Weighted clusters for the spin-1/2 XY model on the stacked kagome lattice, J = (−1, 1), Δ = 0

Spins 1/2 sit on the infinite stacked kagome lattice (identical layers directly above each other). Its 3D cell has three sites (A1 to A3), and A2(0,1,0) is A2 shifted by (0,1,0) cells. Each cell's nine bonds form two symmetry classes:
class 1, J₁ = −1: A1–A2, A1–A2(0,1,0), A1–A3, A1–A3(−1,1,0), A2–A3, A2–A3(−1,0,0) (in a layer, making sheets)
class 2, J₂ = 1: A1–A1(0,0,1), A2–A2(0,0,1), A3–A3(0,0,1) (between layers, making chains)
H = Σ J (SˣᵢSˣⱼ + SʸᵢSʸⱼ + Δ SᶻᵢSᶻⱼ) counts each bond once, with Δ = 0 and ħ = 1. Bound the ground-state energy per site, e.

Bounds are rounded outwards (lower ones down, upper ones up). Gaps and percentages come from the printed numbers.

Let t₁, t₂ be the means of ⟨SˣSˣ + SʸSʸ⟩ over each class and z₁, z₂ those of ⟨SᶻSᶻ⟩ over each class. Then e = −2t₁ + t₂. One bond splits by its total Sᶻ, with levels −0.5, 0.5, 0. Term by term, e ≥ −3 × 0.5 = −1.5000.

Any state bounds e from above. These repeat a unit along the given cell vectors, perhaps with commuting or disjoint gates on top, so that interval arithmetic can evaluate them on the infinite lattice.
optimized unit | repeated by | e ≤
six unentangled spins | (1,0,0) (0,1,0) (0,0,2) | −0.75 + 10⁻⁶
six spins with 18 commuting gates exp(−iθSᶻSᶻ), one a bond, in local axes | (1,0,0) (0,1,0) (0,0,2) | −0.7889
one 12-site cluster | (1,0,0) (0,1,0) (0,0,4) | −0.7742
one 12-site cluster joined by four 3-site gates | (1,0,0) (0,1,2) (0,1,−2) | −0.7878

For Anderson's cluster bound, spread one cell's total couplings, −6 for t₁, 3 for t₂, 0 for z₁ and 0 for z₂, over the matching terms in a cluster, to make an operator W. Averaged over its symmetry copies, ⟨W⟩ = 3e in the ground state, so e ≥ λ/3 for its lowest eigenvalue λ. The weights can be tuned, and other terms added with weights that cancel over equivalent places, since neither changes that average. These are six of 42 clusters tried with tuned weights, each the best trade-off of bound and simplicity in its size range, except V, picked as a weaker contrast:
I, a class-1 triangle with two of its twelve neighbours: A1, A2, A3, A2(0,0,1), A2(0,0,−1)
II, A1 with its six neighbours: A1, A1(0,0,1), A1(0,0,−1), A2, A3, A2(0,1,0), A3(−1,1,0)
III, A1 with its six neighbours and two further sites: A1, A2, A3, A2(0,1,0), A3(−1,1,0), A1(0,0,1), A1(0,0,−1), A2(0,0,1), A2(0,0,−1)
IV, a class-2 bond with its ten neighbours: A1, A1(0,0,1), A1(0,0,−1), A1(0,0,2), A2, A3, A2(0,1,0), A2(0,0,1), A3(0,0,1), A2(0,1,1), A3(−1,1,0), A3(−1,1,1)
V, a square with six of its 14 neighbours and two further sites: A1, A2, A2(0,0,1), A1(0,0,1), A3, A3(0,0,1), A3(0,0,−1), A3(0,0,2), A1(0,0,−1), A2(0,0,−1), A1(0,0,2), A2(0,0,2)
VI, a class-2 bond with its ten neighbours and two further sites: A1, A1(0,0,1), A1(0,0,−1), A1(0,0,2), A1(0,0,−2), A1(0,0,3), A2, A3, A2(0,1,0), A2(0,0,1), A3(0,0,1), A2(0,1,1), A3(−1,1,0), A3(−1,1,1)

The table has certified lower bounds on e, with the number of free weights in brackets. The gap is from a row's best bound to the best trial state's energy, relative to that energy's magnitude, 0.7889.
cluster | sites | bonds by class | equal weights | tuned weights | added pair terms | added four-site terms | gap | seconds
I | 5 | 3+2 | −0.9425 | −0.9271 (2) | none free | none free | 18% | <0.1
II | 7 | 6+2 | −0.9038 | −0.8644 (2) | none free | none free | 9.6% | 0.5
III | 9 | 8+4 | −0.8950 | −0.8524 (14) | −0.8442 (30) | not run | 7.0% | 0.7
IV | 12 | 12+7 | −0.8644 | −0.8357 (6) | −0.8343 (10) | not run | 5.8% | 2
V | 12 | 12+9 | −0.8862 | −0.8766 (4) | −0.8766 (6) | −0.8765 (111) | 11% | 7
VI | 14 | 12+9 | −0.8861 | −0.8338 (8) | −0.8284 (18) | not run | 5.0% | 10
On VI, tuned weights close 54% of the gap from −0.8861 and added pair terms 5.6%. The 9 sites of III beat the 12 of V by 0.0323.

Number the sites of IV from 1 to 12. Each row's terms share its weight evenly.
for | terms | equal weight | mean in a ground state of that W | tuned weight
t₁ | 1–5, 1–6, 1–7, 1–11, 2–8, 2–9, 2–10, 2–12 | −4 | 0.272 | −6.6
t₁ | 5–6, 7–11, 8–9, 10–12 | −2 | 0.324 | 0.6
t₂ | 1–2 | 3/7 | −0.246 | 3.6
t₂ | 1–3, 2–4 | 6/7 | −0.300 | 0.2
t₂ | 5–8, 6–9, 7–10, 11–12 | 12/7 | −0.289 | −0.8
z₁ | 1–5, 1–6, 1–7, 1–11, 2–8, 2–9, 2–10, 2–12 | 0 | −0.037 | −0.5
z₁ | 5–6, 7–11, 8–9, 10–12 | 0 | −0.079 | 0.5
z₂ | 1–2 | 0 | −0.021 | −2.5
z₂ | 1–3, 2–4 | 0 | −0.055 | 1.5
z₂ | 5–8, 6–9, 7–10, 11–12 | 0 | −0.058 | 1
Equal weights let t₁ be 0.272 on 1–5 but 0.324 on the equivalent 5–6. Tuning gives these two terms the weights −0.83 and 0.15, and both means become 0.282 in a mixture of the tuned W's lowest states. For total Sᶻ = 0, 1, 2, 3, 4, W's lowest levels are −2.5073, −2.4958, −2.4268, −2.2612, −1.9605, and no other sector goes below the least of them. With these rounded weights, interval Cholesky factorization proves W ≥ −2.5073, so e ≥ −0.8358. The table's −0.8357 comes from a separate certificate, with the weights tuned to seven decimals.

That optimum still tells apart operators that the lattice makes equivalent. Added terms equalize the set below, the best of up to four tried, using two of the four further free weights.
added terms | mean beforehand | weight
SˣSˣ + SʸSʸ on 1–8, 1–9, 1–10, 1–12, 2–5, 2–6, 2–7, 2–11 | −0.252 | 1.45
SˣSˣ + SʸSʸ on 3–5, 3–6, 3–7, 3–11, 4–8, 4–9, 4–10, 4–12 | −0.260 | −1.56
SˣSˣ + SʸSʸ on 5–9, 6–8, 7–12, 10–11 | −0.248 | 0.11
The ten earlier weights are now −7.29, 1.29, 0.73, 2.77, −0.5, −1.33, 1.33, 0.83, −1.49, 0.66. With this rounding, W ≥ −2.5030, so e ≥ −0.8344, a gain of 0.0014. The table's −0.8343 comes from a separate certificate, with all ten free weights tuned to seven decimals.

The best lower bound is the table's entry for VI with added pair terms, whose certificate isn't printed. So −0.8284 ≤ e ≤ −0.7889, which is 0.0389 to 0.0784 below the unentangled state's −0.75. Quantum Monte Carlo on 1080 sites at temperature 1/40 gives an uncertified −0.7946 ± 0.0002, 86% of the way from the lower bound to the upper.
uncertified mean | optimum of cluster VI | best trial state | difference × coefficient in e
t₁ | 0.2793 | 0.2645 | 0.0296
t₂ | −0.2699 | −0.2599 | 0.0100
z₁ | −0.0333 | −0.0246 | 0.0000
z₂ | −0.0319 | −0.0233 | 0.0000
The last column adds up to 0.0396, which differs from cluster VI's gap of 0.0395 owing to rounding.

Retuning cluster IV, without added terms, at other values of Δ gives these bounds, beside its uncertified means:
Δ | e ≥ | t₁ | t₂ | z₁ | z₂
−0.6 | −0.8714 | 0.29 | −0.24 | −0.05 | −0.01
−0.4 | −0.8565 | 0.29 | −0.25 | −0.04 | −0.02
−0.2 | −0.8446 | 0.29 | −0.26 | −0.04 | −0.02
0.2 | −0.8301 | 0.28 | −0.28 | −0.03 | −0.04
0.4 | −0.8289 | 0.27 | −0.29 | −0.02 | −0.05
0.8 | −0.8415 | 0.24 | −0.31 | 0.003 | −0.08
Used as a trial state at another Δ, the original ground state has energy e + (−2z₁ + z₂)(Δ), which can't be below that row's bound. Since e ≤ −0.7889, Δ = 0.8 gives −2z₁ + z₂ ≥ (−0.8415 + 0.7889)/0.8 ≥ −0.066 and Δ = −0.6 gives −2z₁ + z₂ ≤ (−0.8714 + 0.7889)/(−0.6) ≤ 0.138.